A particle in a polyiamond of 40 triangles

·· ·· ·· ▼A ▲B ▼C ▲D ·· ·· ·· ··
▼E ▲F ▼G ▲H ▼I ▲J ▼K ▲L ·· ·· ··
▲M ▼N ▲O ▼P ▲Q ▼R ▲S ▼T ▲U ·· ▲V
▼W ▲X ▼Y ▲Z ▼a ▲b ▼c ▲d ▼e ▲f ▼g
·· ·· ·· ▼h ▲i ▼j ▲k ▼l ▲m ▼n ··

These equilateral triangles of side 1 are joined along their common edges. Bound the lowest eigenvalue λ₁ of the continuum −∇² with hard walls. Is the uncorrected Crouzeix–Raviart level a lower bound?

Bounds are rounded outwards (lower ones down, upper ones up), and the tabulated levels μ are rounded down. Gaps and percentages come from the printed numbers.

The area is 10√3, so Faber–Krahn gives λ₁ ≥ 1.048. Along the three lattice directions, chord lengths ℓ are at most (6, 5, 4) in c; (5, 5, 4) in R, S and T; (6, 4, 4) in Y, Z, a and b. Each chord costs at least π²/ℓ², |∇ψ|² is 2/3 of the three squared derivatives' sum, and no triangle, listed or not, has a smaller Σ1/ℓ² than the first, so λ₁ ≥ (2π²/3)(1/36 + 1/25 + 1/16) ≥ 0.8571.

Crouzeix–Raviart functions are linear on each triangle and match only at edge midpoints. Their lowest level μ obeys μu = 16u − 4s, where s sums u over the other edges of an edge's two triangles. By Collatz–Wielandt, the largest s/u for any positive u on the 50 inner edges bounds μ from below:

edge | u | s | s/u ≤
AB | 19 | 22 + 46 = 68 | 3.579
BC | 22 | 19 + 46 + 14 = 79 | 3.591
BI | 46 | 19 + 22 + 62 + 67 = 170 | 3.696
CD | 14 | 22 + 29 = 51 | 3.643
DK | 29 | 14 + 57 + 33 = 104 | 3.587
EF | 15 | 24 + 31 = 55 | 3.667
FG | 24 | 15 + 31 + 43 = 89 | 3.709
FN | 31 | 15 + 24 + 25 + 51 = 115 | 3.710
GH | 43 | 24 + 62 + 72 = 158 | 3.675
HI | 62 | 46 + 43 + 72 + 67 = 228 | 3.678
HP | 72 | 43 + 62 + 73 + 89 = 267 | 3.709
IJ | 67 | 46 + 62 + 57 + 82 = 247 | 3.687
JK | 57 | 29 + 67 + 82 + 33 = 211 | 3.702
JR | 82 | 67 + 57 + 94 + 86 = 304 | 3.708
KL | 33 | 29 + 57 + 36 = 122 | 3.697
LT | 36 | 33 + 64 + 36 = 133 | 3.695
MN | 25 | 31 + 10 + 51 = 92 | 3.680
MW | 10 | 25 + 12 = 37 | 3.700
NO | 51 | 31 + 25 + 73 + 58 = 187 | 3.667
OP | 73 | 72 + 51 + 58 + 89 = 270 | 3.699
OY | 58 | 51 + 73 + 34 + 55 = 213 | 3.673
PQ | 89 | 72 + 73 + 94 + 91 = 330 | 3.708
QR | 94 | 82 + 89 + 91 + 86 = 348 | 3.703
Qa | 91 | 89 + 94 + 72 + 81 = 336 | 3.693
RS | 86 | 82 + 94 + 64 + 79 = 319 | 3.710
ST | 64 | 36 + 86 + 79 + 36 = 237 | 3.704
Sc | 79 | 86 + 64 + 77 + 66 = 293 | 3.709
TU | 36 | 36 + 64 + 30 = 130 | 3.612
Ue | 30 | 36 + 45 + 28 = 109 | 3.634
Vg | 4 | 13 | 3.250
WX | 12 | 10 + 34 = 44 | 3.667
XY | 34 | 58 + 12 + 55 = 125 | 3.677
YZ | 55 | 58 + 34 + 72 + 40 = 204 | 3.710
Za | 72 | 91 + 55 + 40 + 81 = 267 | 3.709
Zh | 40 | 55 + 72 + 19 = 146 | 3.650
ab | 81 | 91 + 72 + 77 + 59 = 299 | 3.692
bc | 77 | 79 + 81 + 59 + 66 = 285 | 3.702
bj | 59 | 81 + 77 + 30 + 31 = 219 | 3.712
cd | 66 | 79 + 77 + 45 + 43 = 244 | 3.697
de | 45 | 30 + 66 + 43 + 28 = 167 | 3.712
dl | 43 | 66 + 45 + 26 + 22 = 159 | 3.698
ef | 28 | 30 + 45 + 13 + 14 = 102 | 3.643
fg | 13 | 4 + 28 + 14 = 46 | 3.539
fn | 14 | 28 + 13 + 10 = 51 | 3.643
hi | 19 | 40 + 30 = 70 | 3.685
ij | 30 | 59 + 19 + 31 = 109 | 3.634
jk | 31 | 59 + 30 + 26 = 115 | 3.710
kl | 26 | 43 + 31 + 22 = 96 | 3.693
lm | 22 | 43 + 26 + 10 = 79 | 3.591
mn | 10 | 14 + 22 = 36 | 3.600

So μ ≥ 16 − 4×219/59 = 68/59, from bj. Liu's bound 1/λ₁ ≤ 1/μ + (0.1893h)² allows for what such functions miss on triangles of side h. With h = 1 it gives λ₁ ≥ 1.106. From above, take a continuous piecewise linear ψ with these values on the lattice with h = 1/2, where dots lie on the wall:

             ·   ·   ·   ·   ·
               ·   2   3   3   ·
 ·   ·   ·   ·   ·   6   7   5   ·
   ·   2   4   7  10  12  11   7   ·
     ·   5   9  13  16  16  13   7   ·       ·
   ·   4   9  13  17  19  18  13   7   ·   ·   ·
 ·   2   6  11  15  18  19  17  12   6   ·   0   ·
   ·   2   5   9  14  17  16  14   9   5   1   ·
     ·   ·   ·   7  11  12  12   9   6   3   ·
               ·   4   6   7   6   4   2   ·
                 ·   ·   ·   ·   ·   ·   ·

With Σψ² = 6513 and Σψψ′ = 17908 over neighbouring pairs, λ₁ ≤ 32(19539 − 17908)/(19539 + 17908) ≤ 1.394. On finer meshes, the same two methods give:

h | edges | μ | lower | upper | gap/upper | time
1/2 | 220 | 1.2847 | 1.270 | 1.382 | 8.1% | 20 ms
1/4 | 920 | 1.30837 | 1.3045 | 1.3425 | 2.8% | 30 ms
1/8 | 3760 | 1.3173 | 1.3163 | 1.3300 | 1.0% | 60 ms
1/16 | 15200 | 1.320747 | 1.32050 | 1.32563 | 0.39% | 0.9 s (also bounding λ₂ to λ₅)

Given λ₂ ≥ 2.81 from the last mesh, Lehmann–Goerisch with 2625 quartic functions narrows this to 1.323031 ≤ λ₁ ≤ 1.323052.

At h = 1, μ ≈ 1.223. With λ₁ ≈ 1.32304, and from h = 1 to 1/16, μ/λ₁ − 1 is −7.6%, −2.9%, −1.1%, −0.43% and −0.17%. So μ isn't seen to exceed λ₁ on these meshes, though only Liu's term guarantees a bound. That term accounts for 28% of the slack at h = 1/2 and 9.7% at 1/16.